Where Temple's bound loses for ¹Σ⁺, ³Σ⁺ and ³Π in Li₃H⁸⁺ (line, R = 1 bohr)

Two electrons move in the continuum around fixed nuclei: Li(1), Li(2), H and Li(3) lie on a line in that order, with spacing R, where R = 1. In atomic units Ĥ = h₁ + h₂ + 1/r₁₂, with h = −∇²/2 − 3/r_Li(1) − 3/r_Li(2) − 1/r_H − 3/r_Li(3). Energies omit the nuclear repulsion, 2·3/1 + 9/1 + 3/2 + 9/2 + 9/3 = 24. The point group is C∞v, of whose rotations about the z axis only multiples of 45° are used to sort the states. In each of the sectors ¹Σ⁺ (totally symmetric), ³Σ⁺ and ³Π (transforming like x), the levels are E₀ ≤ E₁ ≤ …, with each multiplet counted once. How is a trial function's residual spread over kinetic energy, and what does weighting it gain?

Bounds are rounded outwards (lower ones and ρ down, upper ones up), and gaps and percentages come from the printed numbers. Gaps, w and w·m are rounded up, and shares of ‖r‖² down.

Certified lower bounds on the levels of h include −10.290 (1σ), −8.405 (2σ), −8.065 (3σ), −5.411 (1π) and −4.373 (2π). Their sums bound the levels of Ĥ, as the repulsion is positive. Bazley's projection, 1/r₁₂ ≥ (Q r₁₂ Q)⁻¹ with Q spanned by the pairs of 32 orbitals, restores part of it:

sector | some low configurations without repulsion | Bazley's E₀ ≥ | Bazley's E₁ ≥
¹Σ⁺ | (1σ)² −20.580, 1σ 2σ −18.695, 1σ 3σ −18.355 | −19.159 | −17.959
³Σ⁺ | 1σ 2σ −18.695, 1σ 3σ −18.355, 2σ 3σ −16.470 | −18.014 | −17.656
³Π | 1σ 1π −15.701, 1σ 2π −14.663, 2σ 1π −13.816 | −14.872 | −14.075

For a normalized ψ of K symmetrized correlated Gaussians, λ = ⟨Ĥ⟩ is an upper bound and r = (Ĥ − λ)ψ is the residual. If λ < ρ ≤ E₁, then (Ĥ − E₀)(Ĥ − ρ) ≥ 0, which gives Temple's E₀ ≥ λ − ‖r‖²/(ρ − λ). Even with half its kinetic energy, h is certified to stay above −17. So with T the electrons' kinetic energy and any s > 0, Ĥ + c ≥ (T + s)/2 for c = 34 + s/2. Dividing the product by Ĥ + c discounts the residual's short wavelengths, and gives the weighted bound E₀ ≥ λ − μ(ρ + c)/(ρ − λ) for a certified μ ≥ 2⟨r|(T + s)⁻¹|r⟩. Both norms are rounded up far enough to cover the rounding of λ.

Both norms come from m(t) = ⟨r|exp(−tT)|r⟩, in which kinetic energies above about 1/t are damped: ‖r‖² = m(0), and μ must be at least 2∫exp(−st)m(t)dt over t > 0. That integrand is convex, so trapezoids overestimate it, and any μ ≥ Σ w·m will do. The weight w is exp(−st) times the lengths of the intervals beside t, with 2/s for the unbounded one. Each sector's first table has m for several bases, and that sum for the largest, all rounded up. Its second compares some smaller bases' gaps with their error, estimated by the height δ of their λ above the best one.

¹Σ⁺ has ρ = −17.959, s = 5 and c = 36.5:

t | m, K = 16 | m, K = 64 | m, K = 256 | w | w·m
0 | 17.2 | 5.07 | 0.776 | 5.00×10⁻⁶ | 3.88×10⁻⁶
5×10⁻⁶ | not computed | not computed | 0.0532 | 2.00×10⁻⁵ | 1.07×10⁻⁶
2×10⁻⁵ | not computed | 1.48 | 0.0206 | 9.50×10⁻⁵ | 1.96×10⁻⁶
0.0001 | not computed | 0.600 | 0.00628 | 0.000480 | 3.02×10⁻⁶
0.0005 | 3.42 | 0.213 | 0.00169 | 0.00190 | 3.22×10⁻⁶
0.002 | 1.43 | 0.0718 | 0.000555 | 0.00941 | 5.23×10⁻⁶
0.01 | 0.416 | 0.0167 | 0.000131 | 0.0457 | 5.99×10⁻⁶
0.05 | 0.0739 | 0.00242 | 1.56×10⁻⁵ | 0.148 | 2.31×10⁻⁶
0.2 | 0.00908 | 0.000256 | 1.65×10⁻⁶ | 0.203 | 3.35×10⁻⁷

The sum is at most 2.71×10⁻⁵. With μ = 2.71×10⁻⁵ and λ = −19.032577 the gap is 2.71×10⁻⁵·18.541/1.073577 ≤ 0.000469, against Temple's 0.776/1.073577 ≤ 0.723. So E₀ ∈ [−19.033046, −19.032577].

K | λ | δ | ‖r‖² | μ | Temple gap/δ | weighted gap/δ
2 | −18.239 | 0.794 | 46.6 | 1.36 | 210 | 113
4 | −18.722 | 0.311 | 39.8 | 0.534 | 168 | 42
8 | −18.929 | 0.104 | 28.2 | 0.189 | 280 | 35
16 | −18.999 | 0.0336 | 17.2 | 0.0606 | 492 | 32
64 | −19.0314 | 0.00118 | 5.07 | 0.00279 | 4007 | 41

³Σ⁺ has ρ = −17.656, s = 5 and c = 36.5:

t | m, K = 16 | m, K = 64 | m, K = 256 | w | w·m
0 | 29.8 | 8.26 | 1.18 | 5.00×10⁻⁶ | 5.90×10⁻⁶
5×10⁻⁶ | not computed | not computed | 0.106 | 2.00×10⁻⁵ | 2.12×10⁻⁶
2×10⁻⁵ | not computed | not computed | 0.0400 | 9.50×10⁻⁵ | 3.80×10⁻⁶
0.0001 | not computed | 1.41 | 0.0127 | 0.000480 | 6.10×10⁻⁶
0.0005 | 12.0 | 0.404 | 0.00369 | 0.00190 | 7.02×10⁻⁶
0.002 | 4.77 | 0.140 | 0.00114 | 0.00941 | 1.08×10⁻⁵
0.01 | 1.02 | 0.0338 | 0.000240 | 0.0457 | 1.10×10⁻⁵
0.05 | 0.171 | 0.00494 | 2.76×10⁻⁵ | 0.148 | 4.09×10⁻⁶
0.2 | 0.0229 | 0.000576 | 2.50×10⁻⁶ | 0.203 | 5.08×10⁻⁷

The sum is at most 5.14×10⁻⁵. With μ = 5.14×10⁻⁵ and λ = −17.98821 the gap is 5.14×10⁻⁵·18.844/0.33221 ≤ 0.00292, against Temple's 1.18/0.33221 ≤ 3.56. So E₀ ∈ [−17.99113, −17.98821].

K | λ | δ | ‖r‖² | μ | Temple gap/δ | weighted gap/δ
16 | −17.909 | 0.0792 | 29.8 | 0.160 | 1487 | 150
32 | −17.970 | 0.0182 | 16.1 | 0.0386 | 2817 | 127

³Π has ρ = −14.075, s = 10 and c = 39 (its Gaussians also reach ³Φ, which Bazley's bound puts above −12.650):

t | m, K = 16 | m, K = 64 | m, K = 256 | w | w·m
0 | 10.4 | 3.02 | 0.614 | 2.00×10⁻⁵ | 1.23×10⁻⁵
2×10⁻⁵ | not computed | not computed | 0.0417 | 0.000100 | 4.17×10⁻⁶
0.0001 | not computed | 0.371 | 0.0150 | 0.000480 | 7.20×10⁻⁶
0.0005 | 2.43 | 0.139 | 0.00566 | 0.00190 | 1.08×10⁻⁵
0.002 | 0.976 | 0.0545 | 0.00258 | 0.00932 | 2.41×10⁻⁵
0.01 | 0.364 | 0.0161 | 0.000844 | 0.0435 | 3.68×10⁻⁵
0.05 | 0.0835 | 0.00311 | 0.000159 | 0.116 | 1.85×10⁻⁵
0.2 | 0.0113 | 0.000319 | 1.70×10⁻⁵ | 0.0474 | 8.06×10⁻⁷

The sum is at most 0.000115. With μ = 0.000115 and λ = −14.83684 the gap is 0.000115·24.925/0.76184 ≤ 0.00377, against Temple's 0.614/0.76184 ≤ 0.806. So E₀ ∈ [−14.84061, −14.83684].

K | λ | δ | ‖r‖² | μ | Temple gap/δ | weighted gap/δ
2 | −14.285 | 0.552 | 23.3 | 0.433 | 201 | 93
4 | −14.599 | 0.238 | 21.8 | 0.262 | 175 | 52
8 | −14.741 | 0.0958 | 14.4 | 0.113 | 226 | 44
16 | −14.808 | 0.0288 | 10.4 | 0.0451 | 493 | 53

At most 2.72 m(t) of ‖r‖² can lie at kinetic energies T < 1/t, so the rest lies higher. That share is shown for the largest basis, using a lower bound on its ‖r‖². The table also gives the factors by which the error and the two norms fall as K grows, and the enclosure's width relative to the ionization energy (the ion's ground energy, from a separate trial function, less this level's upper bound: −10.278 + 19.032 = 8.754 for ¹Σ⁺, −10.278 + 17.988 = 7.710 for ³Σ⁺, −10.278 + 14.836 = 4.558 for ³Π).

sector | share of ‖r‖² | K | δ falls by | μ by | ‖r‖² by | width | seconds for the largest basis
¹Σ⁺ | 1 − 2.72·0.0532/0.775 ≥ 81% at T > 200000 | 8 → 64 | 88 | 68 | 5.6 | 0.0054% | 60
³Σ⁺ | 1 − 2.72·0.106/1.17 ≥ 75% at T > 200000 | 16 → 32 | 4.4 | 4.1 | 1.9 | 0.038% | 59
³Π | 1 − 2.72·0.0417/0.612 ≥ 81% at T > 50000 | 4 → 16 | 8.3 | 5.8 | 2.1 | 0.083% | 99